Free energy of a spin-1/2 Heisenberg cluster on a 3×3 cylinder

Quantum spins a, b, c, d, e, f, g, h, i of size 1/2 have H = ΣJ S·S′ = a·b + a·d + a·g + b·c + b·e + b·h + c·f + c·i + d·e + d·g + e·f + e·h + f·i + g·h + h·i. With ħ and Boltzmann's constant 1, bound F = −T ln Z at T = 1/2.

Bounds are rounded outwards (lower ones down, upper ones up), and the gaps between them come from the printed numbers.

There are 2⁹ = 512 states. With X = S(S + 1) = 3/4, the means mₙ of Hⁿ over them are m₁ = 0, m₂ = ΣJ²XX′/3 = (15×(3/4)²)/3 = 45/16 and, with three triangles, adg, beh and cfi, m₃ = (2/3)ΣΠ(JX) − ΣJ³XX′/6 = (2/3)(3×27/64) − (135/16)/6 = −9/16. Exact integer traces give the next ones as 5337/256, −1305/128, 914805/4096, −733635/4096.

Adding angular momenta, b·(a + c + h) ≥ −5/4, (a·d + a·g + d·g) ≥ −3/4, e·(b + d + f + h) ≥ −3/2, (c·f + c·i + f·i) ≥ −3/4 and h·(g + i) ≥ −1, so H ≥ −21/4. Parallel spins give the ceiling 15/4.

Z/512 is the mean over the spectrum of φ(x) = exp(−2x), whose derivatives alternate in sign. A Gauss, Radau or Lobatto rule replaces the spectrum by a few weighted nodes with the same first K moments. It fixes none, one or both of those two ends as nodes, and the others are the roots of an orthogonal polynomial. By Hermite's remainder it overestimates Z if it has a node at −21/4, and otherwise underestimates it.
K = 2: Radau gives (5/54) φ(−21/4) + (49/54) φ(15/28) ≈ 3363 + 0.3, so F ≥ −7.180.
   Radau gives (5/6) φ(−3/4) + (1/6) φ(15/4) ≈ 3.735 + 9×10⁻⁵, so F ≤ −3.778.
K = 3: Lobatto gives (20/453) φ(−21/4) + 0.8452 φ(−13/60) + (79/714) φ(15/4) ≈ 1603 + 1 + 6×10⁻⁵, so F ≥ −6.810.
   Gauss, from the roots of 80x² + 16x − 225, gives 0.47024 φ((−2 − √1129)/20) + 0.5298 φ((−2 + √1129)/20) ≈ 16.54 + 0.02, so F ≤ −4.522.
K = 4: Radau, from the roots of 1264x² − 1024x − 2871, gives (57/3112) φ(−21/4) + 0.58743 φ(−1.156) + 0.39425 φ(1.966) ≈ 665.2 + 5.9 + 0.008, so F ≥ −6.374.
   Radau, from the roots of 160x² + 260x − 279, gives 0.294361 φ(−2.36295) + 0.6476 φ(0.7380) + (57/982) φ(15/4) ≈ 33.21 + 0.15 + 3×10⁻⁵, so F ≤ −4.872.
K = 5: Lobatto, from the roots of 7376x² + 5224x − 14327, gives 0.009302 φ(−21/4) + 0.3982 φ(−1.792) + 0.5474 φ(1.084) + 0.04510 φ(15/4) ≈ 337.8 + 14.3 + 0.1 + 2×10⁻⁵, so F ≥ −6.052.
   Gauss, from the roots of 3648x³ + 1264x² − 26788x − 1503, gives 0.17503 φ(−2.862) + 0.61674 φ(−0.05598) + 0.20823 φ(2.571) ≈ 53.58 + 0.69 + 0.001, so F ≤ −5.116.
K = 6: Radau, from the roots of x³ − 0.9288x² − 6.310x + 2.485, gives 0.005124 φ(−21/4) + 0.2666 φ(−2.294) + 0.5817 φ(0.3812) + 0.1466 φ(2.842) ≈ 186.1 + 26.2 + 0.3 + 0.0005, so F ≥ −5.799.
   Radau, from the roots of x³ + 2.45874x² − 3.91080x − 4.09524, gives 0.102329 φ(−3.27152) + 0.4912 φ(−0.7840) + 0.3735 φ(1.597) + 0.03293 φ(15/4) ≈ 71.06 + 2.36 + 0.02 + 2×10⁻⁵, so F ≤ −5.267.

Twenty traces took 0.1 s. Gaps are relative to −T ln 512 − F, which is 2.29 at the last row's midpoint, and some odd K are skipped.
K | F ≥ | F ≤ | gap
6 | −5.799 | −5.267 | 23%
7 | −5.590 | −5.334 | 11%
8 | −5.501 | −5.381 | 5.2%
9 | −5.446 | −5.399 | 2.1%
10 | −5.428 | −5.410 | 0.79%
12 | −5.4152 | −5.4136 | 0.070%
14 | −5.413968 | −5.413878 | 0.0039%
16 | −5.4138983 | −5.4138941 | 0.00018%
17 | −5.41389510 | −5.41389456 | 2.4×10⁻⁵%
For the lower bound at K = 6, the bond-by-bond floor −45/4 gives −9.280, and the floor −4.40 from a certified diagonalization gives −5.549.

The susceptibility has χT = tr M²e^(−H/T)/Z, with M = ΣSᶻ. The same rules bound that trace, on the spectrum weighted by M², and it is divided by the opposite bound on Z. The mean of M² over all states is ΣX/3 = 9/4, that of M²H is (2/9)ΣJXX′ = 15/8, and higher powers of H give 489/64, 1833/128, 63801/1024, 313395/2048. With K = 12:
T | F ≥ | F ≤ | χT ≥ | χT ≤
2 | −13.186 | −13.185 | 1.476 | 1.477
1 | −7.599 | −7.598 | 0.994 | 0.995
1/2 | −5.416 | −5.413 | 0.536 | 0.542
1/4 | −4.85 | −4.75 | 0.18 | 0.59
1/8 | −4.99 | −4.53 | 0.003 | 20.16